The magnetization curve of the spin-1 XX asymmetric sawtooth chain

Each cell n ∈ ℤ has spins aₙ and bₙ of length 1 (ħ = 1), and

H = H₀ − h Sᶻ_total, with H₀ = Σₙ [aˣₙbˣₙ + aʸₙbʸₙ + 1.5 (bˣₙaˣₙ₊₁ + bʸₙaʸₙ₊₁) + 0.75 (aˣₙaˣₙ₊₁ + aʸₙaʸₙ₊₁)].

Bound M, the ground state's Sᶻ per cell, for h ≥ 0.

Bounds on energies, M and h are rounded outwards (lower ones down, upper ones up). Widths come from the printed bounds.

Let e(h) be the ground-state energy per cell. At h = 1.4, the translates of

K = 0.9 (aˣ₁bˣ₁ + aʸ₁bʸ₁) + 0.1 (aˣ₂bˣ₂ + aʸ₂bʸ₂) + 1.5 (bˣ₁aˣ₂ + bʸ₁aʸ₂) + 0.75 (aˣ₁aˣ₂ + aʸ₁aʸ₂) − 0.3 aᶻ₁ − 1.1 aᶻ₂ − 1.4 bᶻ₁

add up to H. The lowest sectors of K begin at −3.033 for total Sᶻ = 0 (19 states), −3.102 for 1 (16), −3.1075 for 2 (10) and −3.089 for 3 (4). So e(1.4) ≥ −3.108.

Below, L ≤ e comes in the same way from clusters of up to six spins, with the best added operator that cancels between translates. These are separate certificates, which are not printed, and L(1.4) = −3.0701 improves on the bound from K. A matrix-product state with ⟨H₀⟩ ≤ ε and magnetization m (both rounded safely) gives e ≤ U = ε − hm, rounded up. Reversing all spins shows that M ≥ 0 for h > 0. A ground state at h is a trial state at h′, so (h′ − h)M ≤ U(h) − L(h′), and the best h′ on each side gives the last column. A cluster certificate proves M = 2 for h > 1.861.

h | ε | m | U | L | proved M
0 | −2.226 | 0 | −2.226 | −2.245 | within ±0.14
0.2 | −2.2094 | 0.1505 | −2.2395 | −2.254 | 0 to 0.33
0.4 | −2.16 | 0.3142 | −2.2856 | −2.304 | 0.15 to 0.47
0.6 | −2.0687 | 0.496 | −2.3663 | −2.379 | 0.31 to 0.68
0.8 | −1.9105 | 0.7205 | −2.4869 | −2.501 | 0.53 to 0.92
1 | −1.6656 | 1 | −2.6656 | −2.6692 | 0.82 to 1.02
1.2 | −1.6656 | 1 | −2.8656 | −2.8692 | 0.982 to 1.023
1.4 | −1.5277 | 1.0991 | −3.0664 | −3.0701 | 0.99 to 1.34
1.6 | −1.1073 | 1.3824 | −3.3191 | −3.333 | 1.24 to 1.51
1.8 | −0.7046 | 1.6178 | −3.6166 | −3.6207 | 1.41 to 1.92
2 | 0 | 2 | −4 | −4 | 2

The trial energy −1.6656 − h exceeds L(1) by at most 0.0036 and L(1.4) by at most 0.0045, so 1 − 0.0036/(h − 1) ≤ M ≤ 1 + 0.0045/(1.4 − h) in between. For 1.05 ≤ h ≤ 1.15, this keeps M within 0.928 to 1.018, where 1 is 1/2 of saturation. The trial state at h = 1 has, averaged over n, ⟨aᶻₙ⟩ = 0.521, ⟨bᶻₙ⟩ = 0.479, ⟨aˣₙbˣₙ + aʸₙbʸₙ⟩ = −0.445, ⟨bˣₙaˣₙ₊₁ + bʸₙaʸₙ₊₁⟩ = −0.903 and ⟨aˣₙaˣₙ₊₁ + aʸₙaʸₙ₊₁⟩ = 0.179.

At h = 1.2, the rows 1 and 1.4 give (−2.6692 + 2.8656)/0.2 ≤ M ≤ (−2.8656 + 3.0701)/0.2. That interval depends on the cluster (a run of sites in the order a₁, b₁, a₂, …) as follows.

best of up to three clusters of each length, by the sum of both L | L(1) | L(1.4) | M(1.2) | width, as a part of saturation | time
a₁b₁a₂ | −2.737 | −3.143 | 0.64 to 1.39 | 38% | 0.1 s
b₁…a₃ | −2.685 | −3.085 | 0.90 to 1.10 | 10% | 0.2 s
b₁…b₃ | −2.6726 | −3.0756 | 0.965 to 1.050 | 4.3% | 0.6 s
first table (up to 6 spins) | −2.6692 | −3.0701 | 0.982 to 1.023 | 2.1% | 3 s

The rounded table can't prove an exactly flat plateau, but it limits how wide one can be. A state of magnetization M has ⟨H₀⟩ ≥ L + hM for every row of the first table. To be a ground state it must lie at or below every trial energy, which is possible only between the fields listed here for chosen values of M.

M | ⟨H₀⟩ ≥ | lowest h | highest h
0 | −2.245 | 0 | (−2.2094 + 2.245)/0.1505 ≤ 0.24
1 | −1.6692 | (−1.6692 + 1.9105)/(1 − 0.7205) ≥ 0.86 | (−1.5277 + 1.6692)/(1.0991 − 1) ≤ 1.43